Ground-state phase diagram of the 3-state Potts model on the stuffed kagome lattice

The infinite stuffed kagome lattice consists of the integer points (x, y), of type A where x and y are both even and B elsewhere, with metric R² = x² + xy + y². Each site has one of 3 colours s, and H = Σ J δ(sᵢ, sⱼ), counting each pair once, with couplings labelled by symmetry class.

class | R² | example | pairs per site
1 | 1 | (0,0) to (1,0), A–B | 3/2
1′ | 1 | (1,0) to (0,1), B–B | 3/2
2 | 3 | (0,0) to (1,1), A–B | 3/2

Bound the ground-state energy per site, E₀, for all real J₁, J₁′ and J₂.

With spatial averages P = ⟨δ(sᵢ, sⱼ)⟩, the energy per site is E = (3/2)J₁P₁ + (3/2)J₁′P₁′ + (3/2)J₂P₂. An inequality that holds in every state of a small cluster can be averaged over all the cluster's symmetry images. That makes it a linear constraint on these moments in any configuration, periodic or not. Below, a, b, c, … are the values on a cluster's sites, in order, and brackets give the classes of their pairs.

On the equilateral triangle a (0,0), b (1,0), c (0,1) [ab, ac in class 1; bc in 1′], weights −1, 1, 1 give ⟨Σ N²⟩ = 3 − 4P₁ + 2P₁′ ≥ 1, or L₁ = 1 − 2P₁ + P₁′ ≥ 0. Here N is the total weight of the sites of one colour, and 3 integers with a given sum have the least Σ N² when as equal as possible.
On the triangle a (0,0), b (1,0), c (1,1) [ab in 1; bc in 1′; ac in 2], weights 1, −1, 1 give ⟨Σ N²⟩ = 3 − 2P₁ − 2P₁′ + 2P₂ ≥ 1, or L₂ = 1 − P₁ − P₁′ + P₂ ≥ 0.
On the sites of L₂, weights −1, 1, 1 give ⟨Σ N²⟩ = 3 − 2P₁ + 2P₁′ − 2P₂ ≥ 1, or L₃ = 1 − P₁ + P₁′ − P₂ ≥ 0.
On the sites of L₂, weights 1, 1, −1 give ⟨Σ N²⟩ = 3 + 2P₁ − 2P₁′ − 2P₂ ≥ 1, or L₄ = 1 + P₁ − P₁′ − P₂ ≥ 0.
On the rhombus a (0,0), b (1,0), c (0,1), d (1,1) [ab, ac in 1; bc, bd, cd in 1′; ad in 2], unit weights give ⟨Σ N²⟩ = 4 + 4P₁ + 6P₁′ + 2P₂ ≥ 4+1+1, or L₅ = −1 + 2P₁ + 3P₁′ + P₂ ≥ 0.
On the sites of L₅, weights −1, 1, 1, 1 give ⟨Σ N²⟩ = 4 − 4P₁ + 6P₁′ − 2P₂ ≥ 1+1, or L₆ = 1 − 2P₁ + 3P₁′ − P₂ ≥ 0.

These, with the obvious P₁ ≥ 0 and P₂ ≥ 0, enclose a polytope with 7 vertices. As E is linear, its least value at a vertex bounds E₀ from below.

vertex | k with Lₖ = 0 | P₁ | P₁′ | P₂ | E
I | 1, 2, 3, 4 | 1 | 1 | 1 | (3J₁ + 3J₁′ + 3J₂)/2
II | 1, 3, 6 | 2/3 | 1/3 | 2/3 | (2J₁ + J₁′ + 2J₂)/2
III | 2, 4 | 0 | 1 | 0 | 3J₁′/2
IV | 5 | 0 | 1/3 | 0 | J₁′/2
V | 1, 2 | 2/3 | 1/3 | 0 | (2J₁ + J₁′)/2
VI | 1, 5, 6 | 1/2 | 0 | 0 | 3J₁/4
VII | 3, 4, 5, 6 | 0 | 0 | 1 | 3J₂/2

Periodic structures realize these:
I: colour 1 everywhere.
II: colour 1 at (0,1); otherwise colour 2, with periods (2,0), (0,2) (4-site cell).
III: colour 1 on type A and colour 2 on type B.
IV: colour 1 at (0,0); colour 2 at (1,0); otherwise colour 3, with periods (2,0), (0,2) (4-site cell).
V: colour 1 at (0,0), (0,1), (3,1), (0,2), (1,2); otherwise colour 2, with periods (2,2), (−2,4) (12-site √3×√3 cell).
VI: colour 1 at (0,1), (3,1), (1,2); colour 2 at (0,0), (1,0), (2,1), (1,3); otherwise colour 3, with periods (2,2), (−2,4) (12-site √3×√3 cell).
VII: colour 1 where x − y ≡ 0 mod 3; colour 2 for 1; otherwise colour 3 (12-site √3×√3 cell).

As all 7 are realized, the bound is always exact. A realized vertex is a ground state wherever no adjacent vertex (in brackets) is lower:
I: J₁ + 2J₁′ + J₂ ≤ 0 (II), J₁ + J₂ ≤ 0 (III), J₁ + 2J₁′ + 3J₂ ≤ 0 (V), J₁ + J₁′ ≤ 0 (VII).
II: J₁ + 2J₁′ + J₂ ≥ 0 (I), J₁ + 2J₁′ + 4J₂ ≤ 0 (VI), J₂ ≥ 2J₁ + J₁′ (VII).
III: J₁ + J₂ ≥ 0 (I), J₁′ ≤ 0 (IV), J₁ ≥ J₁′ (V), J₂ ≥ J₁′ (VII).
IV: J₁′ ≥ 0 (III), 3J₁ ≥ 2J₁′ (VI), 3J₂ ≥ J₁′ (VII).
V: J₁ + 2J₁′ + 3J₂ ≥ 0 (I), J₁′ ≥ J₁ (III), J₁ + 2J₁′ ≤ 0 (VI).
VI: J₁ + 2J₁′ + 4J₂ ≥ 0 (II), 2J₁′ ≥ 3J₁ (IV), J₁ + 2J₁′ ≥ 0 (V), 2J₂ ≥ J₁ (VII).
VII: J₁ + J₁′ ≥ 0 (I), 2J₁ + J₁′ ≥ J₂ (II), J₁′ ≥ J₂ (III), J₁′ ≥ 3J₂ (IV), J₁ ≥ 2J₂ (VI).

The last table starts from the box in which each moment has its own range, and admits the Lₖ by cluster size. It counts the region's vertices and those that a structure realizes. The searches whose results were kept took 0.1 s.

inequalities | vertices | realized | relative volume
none | 8 | 3 | 2.57
up to 3 sites | 7 | 5 | 1.11
up to 4 sites | 7 | 7 | 1.00